Two unequal rooms joined by one door

The hard box 0 < x < 19, 0 < y < 11 has a thin hard wall at x = 10, open for 0 < y < 5. Bound the lowest levels of the continuum −∇².

Bounds, including those on the lowest level's shift, are rounded outwards (lower ones down, upper ones up). Gaps, percentages and the shift come from the printed numbers.

Without the wall, the first levels are 482π²/43681 = 0.1089 and 845π²/43681 = 0.1909. With the door shut, the first is 221π²/12100 = 0.18026. At energy E, the mode sin qy with q = mπ/11 has κ = √(q² − E), and with unit value at the wall and zero at both ends, its slope drops there by D = κ(coth 10κ + coth 9κ).

Weinstein's method lowers the levels by relaxing ψ = 0 on the wall to the single condition ∫gψ dy = 0. Take g = 6 on (5, 5.25) and 1 on (5.25, 11), so that G = ∫g sin qy dy = [6 cos(5q) − 5 cos(21q/4) − cos(11q)]/q. At E = 0.164:

m | κ | D | G | G²/D ≤
1 | 0.28711i | −1.496 | 5.2423 | −18.37
2 | 0.40282 | 0.8065 | −3.165 | 12.43
3 | 0.7551 | 1.510 | −0.501 | 0.17
4 | 1.068 | 2.136 | −0.656 | 0.21
5 | 1.3694 | 2.739 | 2.228 | 1.82
6 | 1.665 | 3.330 | −0.222 | 0.02
7 | 1.9577 | 3.915 | −0.826 | 0.18
8 | 2.2486 | 4.497 | −1.188 | 0.32
9 | 2.5383 | 5.077 | 1.463 | 0.43
10 | 2.827 | 5.654 | 0.674 | 0.09

The later terms add at most 2.17, for a total of at most −0.53. A negative total means that the constraint removes the one level below E, so λ₁ ≥ 0.164. From above, let ψ solve −∇²ψ = Eψ in each room. Across the door it is piecewise linear, with 0 at the ends and 6 at 2.5 and 5 at 4.5. Its transform is F = [29/10 sin(5q/2) + 19/2 sin(9q/2) − 10 sin(5q)]/q². At E = 0.17:

m | κ | D | F | F²D ≤
1 | 0.29738i | −2.348 | 13.6828 | −439.5
2 | 0.3953 | 0.7915 | 15.905 | 200.3
3 | 0.7511 | 1.502 | 7.240 | 78.8
4 | 1.0654 | 2.131 | −1.853 | 7.4
5 | 1.367 | 2.734 | −3.634 | 36.2
6 | 1.6633 | 3.327 | −0.270 | 0.3
7 | 1.956 | 3.912 | 1.644 | 10.6
8 | 2.2473 | 4.495 | 0.067 | 0.1
9 | 2.537 | 5.074 | −1.574 | 12.6
10 | 2.826 | 5.652 | −0.617 | 2.2

The later terms add at most 58.3, for a total of at most −32.7. This has the sign of ∫|∇ψ|² − Eψ², so λ₁ ≤ 0.17. With several functions of each kind the sums become matrices, whose negative eigenvalues count the levels. The first row below starts afresh, with a constant g on each piece of wall and a single hat function in each door, and later rows subdivide these, most finely near the wall's tips.

functions g, ψ | λ₁ | λ₂ | λ₃ | λ₄ | λ₁'s gap/shift | time
1, 1 | 0.157 to 0.173 | 0.1934 to 0.1973 | 0.341 to 0.384 | 0.4314 to 0.4345 | 133% | 0.1 s
4, 3 | 0.1675 to 0.1689 | 0.1954 to 0.1959 | 0.3688 to 0.3742 | 0.4330 to 0.4334 | 12% | 0.1 s
8, 7 | 0.16805 to 0.16830 | 0.1956 to 0.1957 | 0.3707 to 0.3716 | 0.4331 to 0.4333 | 2.1% | 0.1 s
16, 15 | 0.168155 to 0.168184 | 0.1956 to 0.1957 | 0.3710 to 0.3712 | 0.4331 to 0.4332 | 0.24% | 0.2 s

The shift of λ₁ from the shut room is 0.01207 to 0.01211, and the table divides by the first. That is 17% of what removing the wall would give, with 45% of it open.